An infinite doubly bridged ribbon of ZnH₂, with a cell of 5.4 bohr and model ions

The chain runs along x with period a = 5.4 bohr, and each cell holds Zn at (0, 0, 0) and H at ±(1/2, 2.6, 0), given as (x/a, y, z) with y and z in bohr. The atoms are clamped model ions, with Z = 2, r_c = 0.9 for Zn, and Z = 1, r_c = 0 for H (a bare nucleus). They repel as point charges, and attract an electron by −Z[erf(2r/r_c + 2) + erf(2r/r_c − 2)]/2r. Electrons, N = 4 per cell, move in all of three-dimensional space with kinetic energy p²/2 and repulsion 1/r (atomic units). Bound the ground-state energy per cell, e, in the limit of long periodic supercells. Then do the same for a second geometry (chain of edge-sharing tetrahedra), with N = 8. That chain runs along x with period a = 9.7 bohr, and each cell holds Zn at ±(1/4, 0, 0) and H at ±(0, 2.85, 0), ±(1/2, 0, 2.85), given as (x/a, y, z) with y and z in bohr.

Bounds are rounded outwards (lower ones down, upper ones up). Gaps, percentages and bounds on energy differences come from the printed numbers.

From below. Replace the repulsion by erf(r/s)/r with s = 2.3, which is smaller and has a positive Fourier transform. Its energy then lies above its tangent at any reference charge (Onsager). Neutralize each ion by Gaussian clouds ∝ exp(−r²/w²), with the charges Zn 2 (w = 2.4); H 1 (w = 0.78). The electrons become independent, and a cloud of charge q adds q erf(r/√(w² + s²))/r to its ion's potential, which makes it short-ranged:

r | 0.7 | 1 | 3 | 4 | 6
Zn | −0.088 | −0.59 | −0.13 | −0.044 | −0.0036
H | −0.98 | −0.56 | −0.027 | −0.0050 | ≈ 0

The constants per cell are −N/(s√π) = −0.9812 for the electrons' self-energy, −0.9928 for the clouds', and 0.3059 from the leftover repulsions Σqq′ erfc(d/√(w² + w′² + s²))/d between sites at distance d. They come from these pairs, at unrounded d:

pair | d | number per cell | energy
Zn–H | 3.748 | 4 | 0.2573
H–H | 5.200 | 1 | 0.0008
Zn–Zn | 5.400 | 1 | 0.0463
H–H | 5.400 | 2 | 0.0010
others | – | – | 0.0005

Neumann walls can only lower the levels, so cut space at a centred tube of cross-section 14 × 11. Outside it the potential exceeds −0.0086, so nothing there lies below the Fermi level, −0.189. Each screened ion's potential is negative from the walls on, so adding its mirror images lowers the potential inside and makes it periodic. Those bands are certified with 4460 cosine and plane waves, where a Schur complement for the others costs 0.032, and on 24 k-points, where concavity in k costs 0.0012. With both allowances they sum to at least −1.1426, and the occupied ones, with all but the farthest waves' part of that complement, are:

band | parity | near k = 0 | sampled range | electrons | energy
1 | even in y, even in z | −0.384 | −0.384 to −0.271 | 2 | −0.6764
2 | odd in y, even in z | −0.260 | −0.260 to −0.189 | 2 | −0.4551
The energies total −1.1315. Concavity, the farthest waves and rounding take off another 0.0111.

From above. Take Bloch orbitals that vanish on the walls (3983 waves, periodic parts frozen around each of 8 k-points). Confining the electric field to the tube can only raise its energy (Thomson), which bounds the electrostatics by an Ewald sum over mirror images, whose cores only repel. The freezing damps exchange at separation r by no more than a factor 1 − (r/23)², and what lies beyond is negative and dropped.

trial state | kinetic | ions and Hartree ≤ | exchange ≤ | e ≤ | time
unpolarized | 1.2552 | −2.3718 | −0.8802 | −1.996 | 5 s

The lower bound depends on the clouds as follows, each with its own s. The sums list the three constants in the order above, and gaps are relative to the trial state's exchange energy.

clouds | s | constants + bands | e ≥ | gap to −1.996, over 0.8802 | time
points (w = 0) | 2.8 | −0.8060 − 1.2090 + 0.1333 − 1.0609 | −2.943 | 108% | 17 s
Zn 2 (w = 2.4); H 1 (w = 0.78) | 2.3 | −0.9812 − 0.9928 + 0.3059 − 1.1426 | −2.811 | 93% | 21 s
Zn 1.1 (w = 2.2) + 0.9 (w = 2.6); H 0.6 (w = 0.66) + 0.4 (w = 0.96) | 2.3 | −0.9812 − 0.9950 + 0.3038 − 1.1384 | −2.811 | 93% | 23 s

At fixed clouds, s trades two losses, measured here in the best trial state: the dropped repulsion erfc(r/s)/r, mirror images included, and the energy of the density's fluctuations about its mean.

s | dropped repulsion | fluctuations | constants + bands | e ≥
1 | 0.0857 | 1.46 | −2.2568 − 1.3957 + 0.1314 − 0.2216 | −3.743
1.6 | 0.199 | 0.695 | −1.4105 − 1.1820 + 0.1934 − 0.5670 | −2.967
2.3 | 0.372 | 0.364 | −0.9812 − 0.9928 + 0.3059 − 1.1426 | −2.811
2.9 | 0.549 | 0.234 | −0.7782 − 0.8692 + 0.4335 − 1.6559 | −2.870
3.4 | 0.709 | 0.171 | −0.6638 − 0.7854 + 0.5577 − 2.0864 | −2.978

The walls can also be moved in. The spreads are the electrons' uncertified rms y and z.

tube | potential outside ≥ | e ≥ (Neumann) | spread | e ≤ (Dirichlet) | spread
10 × 7 | −0.12 | −2.904 | 2.47, 1.15 | −1.893 | 2.10, 1.03
12 × 9 | −0.033 | −2.823 | 2.40, 1.09 | −1.979 | 2.20, 1.13
14 × 11 | −0.0086 | −2.811 | 2.38, 1.06 | −1.996 | 2.24, 1.18

So −2.811 ≤ e ≤ −1.996, a gap of 0.204 per electron. Per cell it is 93% of the trial exchange energy and 41% of the upper bound's size. Narrowing the tube to 10 × 7 costs 0.093 below and 0.103 above. At s = 2.3 the two losses make up 45.6% and 44.7% of the gap, and the band sum's allowances 4.1%, which leaves 5.6% for the rest.

The second chain. With s = 2.3 and the clouds Zn 2 (w = 2.3); H 1 (w = 0.98), the pair terms include 0.510 from 8 Zn–H at 3.742, 0.140 from 2 Zn–Zn at 4.850, 0.001 from 8 H–H at 6.306 and 0.002 from 8 Zn–H at 7.813. In a tube of 14 × 14, the floor outside is −0.0060 and the bands fill to −0.265:

band | parity | near k = 0 | sampled range | electrons | energy
1 | even in y, even in z | −0.405 | −0.405 to −0.368 | 2 | −0.781
2 | even in y, even in z | −0.287 | −0.358 to −0.287 | 2 | −0.639
3 | odd in y, even in z | −0.266 | −0.266 to −0.265 | 2 | −0.531
4 | even in y, odd in z | −0.266 | −0.266 to −0.265 | 2 | −0.531
The energies total −2.482. Concavity, the farthest waves and rounding take off another 0.064.

trial state | kinetic | ions and Hartree ≤ | exchange ≤ | e ≤ | time
unpolarized | 2.525 | −4.771 | −1.869 | −4.11 | 3 s

clouds | s | constants + bands | e ≥ | gap to −4.11, over 1.869 | time
points (w = 0) | 2.8 | −1.612 − 2.418 + 0.278 − 2.326 | −6.08 | 105% | 20 s
Zn 2 (w = 2.3); H 1 (w = 0.98) | 2.3 | −1.962 − 1.973 + 0.654 − 2.546 | −5.83 | 92% | 20 s
Zn 1.1 (w = 2.1) + 0.9 (w = 2.5); H 0.6 (w = 0.7) + 0.4 (w = 1.4) | 2.3 | −1.962 − 1.972 + 0.658 − 2.551 | −5.83 | 92% | 21 s

s | dropped repulsion | fluctuations | constants + bands | e ≥
1 | 0.183 | 2.82 | −4.514 − 2.647 + 0.284 − 0.622 | −7.50
1.6 | 0.410 | 1.31 | −2.821 − 2.311 + 0.416 − 1.385 | −6.11
2.3 | 0.742 | 0.661 | −1.962 − 1.973 + 0.654 − 2.546 | −5.83
2.9 | 1.07 | 0.410 | −1.556 − 1.738 + 0.925 − 3.567 | −5.94
3.4 | 1.38 | 0.291 | −1.328 − 1.574 + 1.187 − 4.445 | −6.16

tube | potential outside ≥ | e ≥ (Neumann) | spread | e ≤ (Dirichlet) | spread
11 × 11 | −0.064 | −5.88 | 1.97, 1.97 | −4.04 | 1.87, 1.87
12 × 12 | −0.031 | −5.85 | 1.95, 1.95 | −4.08 | 1.91, 1.91
14 × 14 | −0.0060 | −5.83 | 1.93, 1.93 | −4.11 | 1.95, 1.95

So −5.83 ≤ e ≤ −4.11, a gap of 0.215 per electron. Per formula unit (1 in the first cell and 2 in the second), the second energy minus the first lies between −0.92 and 0.76, though the upper bounds alone differ by −0.06.